Density-matrix bounds for HSB⁻ as B–S–H bends, (7e, 7o)

The model geometry is Cs, with these bond lengths in Å: B–S 1.79; S–H 1.46. Angle: H–S–B 113°. From there the angle B–S–H is set to θ = 90°, 105°, 120°, 135°, 150°, 165° and 180°. At each point H is the Coulomb Hamiltonian of 7 electrons in the 7 natural orbitals of a ²A′ CASSCF/def2-SVP solution, with 8 inner orbitals (6 a′, 2 a″) kept full. This finite model is defined by its integrals in double precision, and its lower bounds say nothing about the continuum.

Orbitals at 120° (Cs labels; main atomic weights):
1 (a′): σ(B–S); S 3p 61%, B 2p 19%
2 (a′): σ(S–H); S 3p 55%, H 1s 39%
3 (a′): on B; B 2s 65%, B 2p 28%
4 (a′): nonbonding; B 2p 75%, H 1s 14%
5 (a″): B 2pπ
6 (a′): σ*(S–H); H 1s 36%, S 3p 34%
7 (a′): σ*(B–S); B 2p 42%, S 3p 28%

E(θ) is H's lowest doublet eigenvalue, in millihartree (mEh) from −422.535 hartree. The correlation energy will mean its depth below Φ, the high-spin determinant of these orbitals with most weight in that state. How do the lower bounds hold up along this path, and what do they prove about its shape?

Energy bounds are rounded outwards (lower ones down, upper ones up). The gaps and percentages that follow come from the printed numbers.

⟨H⟩ is linear in the one- and two-electron density matrices (the moments), so its minimum under conditions that every state obeys is a lower bound, here certified in interval arithmetic. The minimizing moments are called the optimum. With annihilators a, occupations n = a†a and their total N, ⟨B†B⟩ ≥ 0 for any linear combination B of monomials aa (D), a†a† (Q) or a†a (G). For aaa (T1) or a†aa (T2), the three-electron terms cancel in ⟨B†B + BB†⟩ ≥ 0. With S_z = S = 1/2, the sum rules are ⟨X(N↑ − 4)⟩ = ⟨X(N↓ − 3)⟩ = ⟨XS₊⟩ = 0 for X = 1 or a†a.

Full CI gives the trial state Ψ (²A′), which is numerically exact, so the gaps below are the lower bounds' own slack.
θ | natural occupations | weight of Φ | correlation energy | E ≤
90° | 1.99 1.96 1.93 1.00 0.06 0.04 0.02 | 0.94 | 50.3 | −44.147
105° | 1.99 1.97 1.93 1.00 0.06 0.04 0.02 | 0.94 | 50.8 | −53.652
120° | 1.99 1.97 1.93 1.00 0.06 0.04 0.02 | 0.94 | 52.2 | −52.370
135° | 1.98 1.97 1.93 1.00 0.06 0.05 0.02 | 0.93 | 55.4 | −42.756
150° | 1.98 1.97 1.92 1.00 0.06 0.05 0.02 | 0.92 | 60.3 | −27.810
165° | 1.98 1.97 1.92 1.00 0.07 0.05 0.02 | 0.92 | 62.4 | −11.968
180° | 1.98 1.97 1.93 1.00 0.05 0.05 0.03 | 0.93 | 56.6 | −3.828

Lower bounds, with each gap as a share of the correlation energy:
θ | DQ | DQG | DQG+T1 | DQG+T1+T2
90° | −220.4 (350%) | −50.80 (13%) | −45.807 (3.3%) | −44.219 (0.14%)
105° | −251.3 (389%) | −60.88 (14%) | −55.502 (3.6%) | −53.734 (0.16%)
120° | −275 (426%) | −59.81 (14%) | −54.38 (3.9%) | −52.465 (0.18%)
135° | −292 (450%) | −50.49 (14%) | −45.00 (4.1%) | −42.872 (0.21%)
150° | −307 (463%) | −35.97 (14%) | −30.35 (4.2%) | −27.957 (0.24%)
165° | −316 (487%) | −20.26 (13%) | −14.71 (4.4%) | −12.137 (0.27%)
180° | −318 (555%) | −11.77 (14%) | −6.48 (4.7%) | −3.991 (0.29%)
mean seconds | 0.4 | 0.7 | 1.2 | 9.3

Next is the DQG optimum, uncertified. An eigenvalue is the least value of a condition's mean square over B with coefficients of norm 1 (– if above −10⁻⁵).
θ | DQG gap | largest difference from Ψ's occupations | T1 eigenvalue | T2 eigenvalue | gap closed by T1
90° | 6.653 | 0.013 | −0.0074 | −0.012 | 75%
105° | 7.228 | 0.015 | −0.0089 | −0.014 | 74%
120° | 7.44 | 0.017 | −0.0097 | −0.016 | 73%
135° | 7.734 | 0.018 | −0.0097 | −0.017 | 71%
150° | 8.16 | 0.020 | −0.011 | −0.018 | 69%
165° | 8.292 | 0.020 | −0.011 | −0.017 | 67%
180° | 7.942 | 0.018 | −0.011 | −0.016 | 67%

At 120°, Ψ has the leading weights |2221000⟩ 0.937, |2201200⟩ 0.027, |2021020⟩ 0.0074 (digits are occupations of that point's natural orbitals, in order). The DQG optimum violates T1, for example on orbitals 3 [on B], 4 [nonbonding], 5 [B 2pπ] and 7 [σ*(B–S)]. Take B₁ = a₇↑a₅↑a₄↓ and B₂ = a₅↑a₄↑a₃↓ (braces are anticommutators).
rounded mean of | Ψ | DQG
{B₁†, B₁} = n₄↓n₅↑n₇↑ + (1−n₄↓)(1−n₅↑)(1−n₇↑) = 1 − n₄↓ − n₅↑ − n₇↑ + n₄↓n₅↑ + n₄↓n₇↑ + n₅↑n₇↑ | 0.9531 | 0.9537
{B₂†, B₂} = n₃↓n₄↑n₅↑ + (1−n₃↓)(1−n₄↑)(1−n₅↑) | 0.0024 | −0.0007
{B₁†, B₂} = −[n₅↑ + (1−n₅↑)]a†₄↓a†₇↑a₄↑a₃↓ = −a†₄↓a†₇↑a₄↑a₃↓ | 0.0210 | 0.0407
The last column's −0.0007 for B₂ is already impossible, and the cross term makes it worse. For B = B₁ − 14B₂, ⟨B†B + BB†⟩ = 0.9537 − 196×0.0007 − 28×0.0407 = −0.3231, against 0.8355 in Ψ. Alone, this 2×2 block gives E ≥ −59.79, closing 0.3% of the gap.

That optimum also violates T2, for example on orbitals 3 [on B], 4 [nonbonding], 5 [B 2pπ] and 6 [σ*(S–H)]. Take B₁ = a†₅↓a₄↓a₃↓ and B₂ = a†₆↑a₅↑a₃↓.
rounded mean of | Ψ | DQG
{B₁†, B₁} = n₃↓n₄↓(1−n₅↓) + (1−n₃↓)(1−n₄↓)n₅↓ = n₅↓ + n₃↓n₄↓ − n₃↓n₅↓ − n₄↓n₅↓ | 0.0361 | 0.0324
{B₂†, B₂} = n₃↓n₅↑(1−n₆↑) + (1−n₃↓)(1−n₅↑)n₆↑ | 0.0040 | −0.0003
{B₁†, B₂} = −[n₃↓ + (1−n₃↓)]a†₄↓a†₆↑a₅↓a₅↑ = −a†₄↓a†₆↑a₅↓a₅↑ | −0.0054 | −0.0081
The last column's −0.0003 for B₂ is already impossible, and the cross term makes it worse. For B = B₁ + 3B₂, ⟨B†B + BB†⟩ = 0.0324 − 9×0.0003 − 6×0.0081 = −0.0189, against 0.0397 in Ψ. Alone, this 2×2 block gains next to nothing.

At 165°, where the DQG gap is largest in mEh, Ψ has the leading weights |2221000⟩ 0.918, |2201020⟩ 0.021, |2121100⟩ 0.0084. The DQG optimum violates T1, for example on orbitals 3 [on B], 5 [in-plane π*(B–S)] and 6 [B 2pπ]. Take B₁ = a₆↑a₅↓a₅↑ and B₂ = a₆↑a₃↓a₃↑.
rounded mean of | Ψ | DQG
{B₁†, B₁} = n₅↑n₅↓n₆↑ + (1−n₅↑)(1−n₅↓)(1−n₆↑) = 1 − n₅↑ − n₅↓ − n₆↑ + n₅↑n₅↓ + n₅↑n₆↑ + n₅↓n₆↑ | 0.9272 | 0.9232
{B₂†, B₂} = n₃↑n₃↓n₆↑ + (1−n₃↑)(1−n₃↓)(1−n₆↑) | 0.0092 | 0.0064
{B₁†, B₂} = [n₆↑ + (1−n₆↑)]a†₅↑a†₅↓a₃↓a₃↑ = a†₅↑a†₅↓a₃↓a₃↑ | −0.0861 | −0.0972
In the last column the cross term's size exceeds the Cauchy–Schwarz limit √(0.9232×0.0064) = 0.0769. For B = B₁ + 7B₂, ⟨B†B + BB†⟩ = 0.9232 + 49×0.0064 − 14×0.0972 = −0.1240, against 0.1726 in Ψ. Alone, this 2×2 block gives E ≥ −20.23, closing 0.4% of the gap.

That optimum also violates T2, for example on orbitals 3 [on B], 6 [B 2pπ] and 7 [σ*(B–S)]. For B = a†₇↑a₆↑a₃↓, {B†, B} = n₃↓n₆↑(1−n₇↑) + (1−n₃↓)(1−n₆↑)n₇↑ = n₇↑ + n₃↓n₆↑ − n₃↓n₇↑ − n₆↑n₇↑ has the mean 0.0031 in Ψ, but −0.0016 in that optimum. Alone, this inequality gains next to nothing.

At 180°, Ψ has the leading weights |2221000⟩ 0.932, |2201020⟩ 0.023, |1221001⟩ 0.0085. The DQG optimum violates T1, for example on orbitals 3 [on B], 5 [π*(B–S)] and 6 [B 2pπ]. For B = a₆↓a₅↑a₃↑, {B†, B} = n₃↑n₅↑n₆↓ + (1−n₃↑)(1−n₅↑)(1−n₆↓) = 1 − n₃↑ − n₅↑ − n₆↓ + n₃↑n₅↑ + n₃↑n₆↓ + n₅↑n₆↓ has the rounded mean 0.000 in Ψ, but −0.005 in that optimum. Alone, this inequality, the better of two tried, gives E ≥ −11.71, closing 0.8% of the gap.

One point's lower bound and another's upper bound enclose E(180°) − E(105°), which the trial energies put at 49.824.
conditions | at least | at most | width over that
DQG | −11.77 − (−53.652) = 41.882 | −3.828 − (−60.88) = 57.052 | 30%
DQG+T1 | −6.48 − (−53.652) = 47.172 | −3.828 − (−55.502) = 51.674 | 9.0%
DQG+T1+T2 | −3.991 − (−53.652) = 49.661 | −3.828 − (−53.734) = 49.906 | 0.49%
DQG+T1+T2 proves that 105° is the lowest of these points in this orbital space, whereas DQG+T1 cannot rule out 120°.